Sharing the field among bonds: the XYZ model in a field on a graph of five sites and five bonds

Each site has a spin ½ with Pauli matrices X, Y, Z, and a string is a product of these. Enclose the lowest eigenvalue E₀ of
  (a) H = −2X₁X₂ − 2Y₁Y₂ − 2X₁X₃ − 2Y₁Y₃ + 3X₂X₄ + Y₂Y₄ + 3X₃X₄ + Y₃Y₄ + 4X₄X₅ − 2Y₄Y₅ − 8Z₁ − 3Z₂ − 3Z₃ − 6Z₄ − 6Z₅
  (b) H = −5X₁X₂ + Z₁Z₂ − 5X₁X₃ + Z₁Z₃ + 3X₂X₄ + Y₂Y₄ + 3X₃X₄ + Y₃Y₄ + 3X₄X₅ + Y₄Y₅ − 6Z₁ − 6Z₂ − 6Z₃ − 6Z₄ − 8Z₅
  (c) H = −5X₁X₂ − Y₁Y₂ − 5X₁X₃ − Y₁Y₃ − 2X₂X₄ + Y₂Y₄ + 2Z₂Z₄ − 2X₃X₄ + Y₃Y₄ + 2Z₃Z₄ + 2X₄X₅ − Y₄Y₅ − 3Z₁ − 6Z₂ − 6Z₃ − 4Z₄ − 3Z₅

Bounds are rounded outwards (lower ones down, upper ones up). Percentages come from the rounded numbers as printed.

(a) Giving each term its own lowest eigenvalue, E₀ ≥ −48. On one bond, ZZ = q = ±1 is conserved, so YY = −qXX and the second Z is q times the first. That leaves two anticommuting strings, so xXX + yYY + zZZ with fields −b and −b′ has the lowest level qz − √((x − qy)² + (b + qb′)²), listed below for q = 1 and then −1. Each site's field may be divided among its bonds so as to raise the total. Split H into the left sides of
  −2X₁X₂ − 2Y₁Y₂ − 4Z₁ − Z₂ ≥ min(−√(0² + 5²), −√(4² + 3²)) = −5
  −2X₁X₃ − 2Y₁Y₃ − 4Z₁ − Z₃ ≥ −5
  3X₂X₄ + Y₂Y₄ − 2Z₂ − (3/2)Z₄ ≥ min(−√(2² + (7/2)²), −√(4² + (1/2)²)) = −√65/2
  3X₃X₄ + Y₃Y₄ − 2Z₃ − (3/2)Z₄ ≥ −√65/2
  4X₄X₅ − 2Y₄Y₅ − 3Z₄ − 6Z₅ ≥ min(−√(6² + 9²), −√(2² + 3²)) = −3√13
So E₀ ≥ −10 − 3√13 − √65 ≥ −28.8790.

For an upper bound, take these blocks side by side (unnormalized, with Z = 1 on ↑):
  6|↑↑⟩ + 2|↑↓⟩ + |↓↑⟩ on sites 1 and 2, with ⟨X₁⟩ = 12/41, ⟨Y₁⟩ = ⟨Y₂⟩ = 0, ⟨Z₁⟩ = 39/41, ⟨X₂⟩ = 24/41, ⟨Z₂⟩ = 33/41, ⟨X₁X₂⟩ = ⟨Y₁Y₂⟩ = 4/41
  3|↑⟩ + |↓⟩ on site 3, with ⟨X₃⟩ = 3/5, ⟨Y₃⟩ = 0, ⟨Z₃⟩ = 4/5
  7|↑↑⟩ + |↑↓⟩ − 2|↓↑⟩ − 2|↓↓⟩ on sites 4 and 5, with ⟨X₄⟩ = ⟨X₄X₅⟩ = −16/29, ⟨Y₄⟩ = 0, ⟨Z₄⟩ = 21/29, ⟨Z₅⟩ = 24/29, ⟨Y₄Y₅⟩ = 12/29
A term's mean is the product of its parts' means in the blocks. This gives ⟨H⟩ = −2·(4/41) − 2·(4/41) − 2·(12/41)·(3/5) + 3·(24/41)·(−16/29) + 3·(3/5)·(−16/29) + 4·(−16/29) − 2·(12/29) − 8·(39/41) − 3·(33/41) − 3·(4/5) − 6·(21/29) − 6·(24/29) ≤ −27.4726.

Hence −28.8790 ≤ E₀ ≤ −27.4726, a gap of 5.1% of the trial energy's depth below the spectrum's mean (at 0). Numerically (uncertified) E₀ ≈ −28.0575, so the lower bound has 58% of the slack.

(b) Term by term, E₀ ≥ −56. Split H into the left sides of
  −5X₁X₂ + Z₁Z₂ − 3Z₁ − (9/2)Z₂ ≥ min(1 − √(5² + (15/2)²), −1 − √(5² + (3/2)²)) = 1 − 5√13/2
  −5X₁X₃ + Z₁Z₃ − 3Z₁ − 5Z₃ ≥ min(1 − √(5² + 8²), −1 − √(5² + 2²)) = 1 − √89
  3X₂X₄ + Y₂Y₄ − (3/2)Z₂ − (5/2)Z₄ ≥ min(−√(2² + 4²), −√(4² + 1²)) = −2√5
  3X₃X₄ + Y₃Y₄ − Z₃ − 3Z₄ ≥ min(−√(2² + 4²), −√(4² + 2²)) = −2√5
  3X₄X₅ + Y₄Y₅ − (1/2)Z₄ − 8Z₅ ≥ min(−√(2² + (17/2)²), −√(4² + (15/2)²)) = −√305/2
So E₀ ≥ 2 − 4√5 − 5√13/2 − √89 − √305/2 ≥ −34.1243.

For an upper bound, take these blocks side by side:
  7|↑↑⟩ + 3|↑↓⟩ + 3|↓↑⟩ + 2|↓↓⟩ on sites 1 and 3, with ⟨X₁⟩ = ⟨X₃⟩ = 54/71, ⟨Z₁⟩ = ⟨Z₃⟩ = 45/71, ⟨Y₃⟩ = 0, ⟨X₁X₃⟩ = 46/71, ⟨Z₁Z₃⟩ = 35/71
  5|↑↑⟩ − 2|↑↓⟩ + 2|↓↑⟩ − |↓↓⟩ on sites 2 and 4, with ⟨X₂⟩ = ⟨Z₂⟩ = ⟨Z₄⟩ = 12/17, ⟨X₄⟩ = −12/17, ⟨Y₄⟩ = 0, ⟨X₂X₄⟩ = −9/17, ⟨Y₂Y₄⟩ = 1/17
  6|↑⟩ + |↓⟩ on site 5, with ⟨X₅⟩ = 12/37, ⟨Y₅⟩ = 0, ⟨Z₅⟩ = 35/37
This gives ⟨H⟩ = −5·(54/71)·(12/17) + (45/71)·(12/17) − 5·(46/71) + 35/71 + 3·(−9/17) + 1/17 + 3·(54/71)·(−12/17) + 3·(−12/17)·(12/37) − 6·(45/71) − 6·(12/17) − 6·(45/71) − 6·(12/17) − 8·(35/37) ≤ −32.4540.

Hence −34.1243 ≤ E₀ ≤ −32.4540, a gap of 5.1% of the trial energy's depth below the spectrum's mean (at 0). Numerically E₀ ≈ −33.3850, so the upper bound has 56% of the slack.

(c) Term by term, E₀ ≥ −47. Split H into the left sides of
  −5X₁X₂ − Y₁Y₂ − (3/2)Z₁ − 4Z₂ ≥ min(−√(4² + (11/2)²), −√(6² + (5/2)²)) = −√185/2
  −5X₁X₃ − Y₁Y₃ − (3/2)Z₁ − 4Z₃ ≥ −√185/2
  −2X₂X₄ + Y₂Y₄ + 2Z₂Z₄ − 2Z₂ − 2Z₄ ≥ min(2 − √(3² + 4²), −2 − √(1² + 0²)) = −3
  −2X₃X₄ + Y₃Y₄ + 2Z₃Z₄ − 2Z₃ − 2Z₄ ≥ −3
  2X₄X₅ − Y₄Y₅ − 3Z₅ ≥ min(−√(3² + 3²), −√(1² + 3²)) = −3√2
So E₀ ≥ −6 − 3√2 − √185 ≥ −23.8442.

For an upper bound, take these blocks side by side:
  6|↑↑⟩ + 3|↑↓⟩ + 4|↓↑⟩ + 2|↓↓⟩ on sites 1 and 2, with ⟨X₁⟩ = 12/13, ⟨Y₁⟩ = ⟨Y₂⟩ = ⟨Y₁Y₂⟩ = 0, ⟨Z₁⟩ = 5/13, ⟨X₂⟩ = 4/5, ⟨Z₂⟩ = 3/5, ⟨X₁X₂⟩ = 48/65
  2|↑⟩ + |↓⟩ on site 3, with ⟨X₃⟩ = 4/5, ⟨Y₃⟩ = 0, ⟨Z₃⟩ = 3/5
  7|↑↑⟩ − |↑↓⟩ + 4|↓↑⟩ − 2|↓↓⟩ on sites 4 and 5, with ⟨X₄⟩ = ⟨Z₅⟩ = 6/7, ⟨Y₄⟩ = 0, ⟨Z₄⟩ = 3/7, ⟨X₄X₅⟩ = −18/35, ⟨Y₄Y₅⟩ = 2/7
This gives ⟨H⟩ = −5·(48/65) − 5·(12/13)·(4/5) − 2·(4/5)·(6/7) + 2·(3/5)·(3/7) − 2·(4/5)·(6/7) + 2·(3/5)·(3/7) + 2·(−18/35) − 2/7 − 3·(5/13) − 6·(3/5) − 6·(3/5) − 4·(3/7) − 3·(6/7) ≤ −23.0527.

Hence −23.8442 ≤ E₀ ≤ −23.0527, a gap of 3.4% of the trial energy's depth below the spectrum's mean (at 0). Numerically E₀ ≈ −23.2590, so the lower bound has 74% of the slack.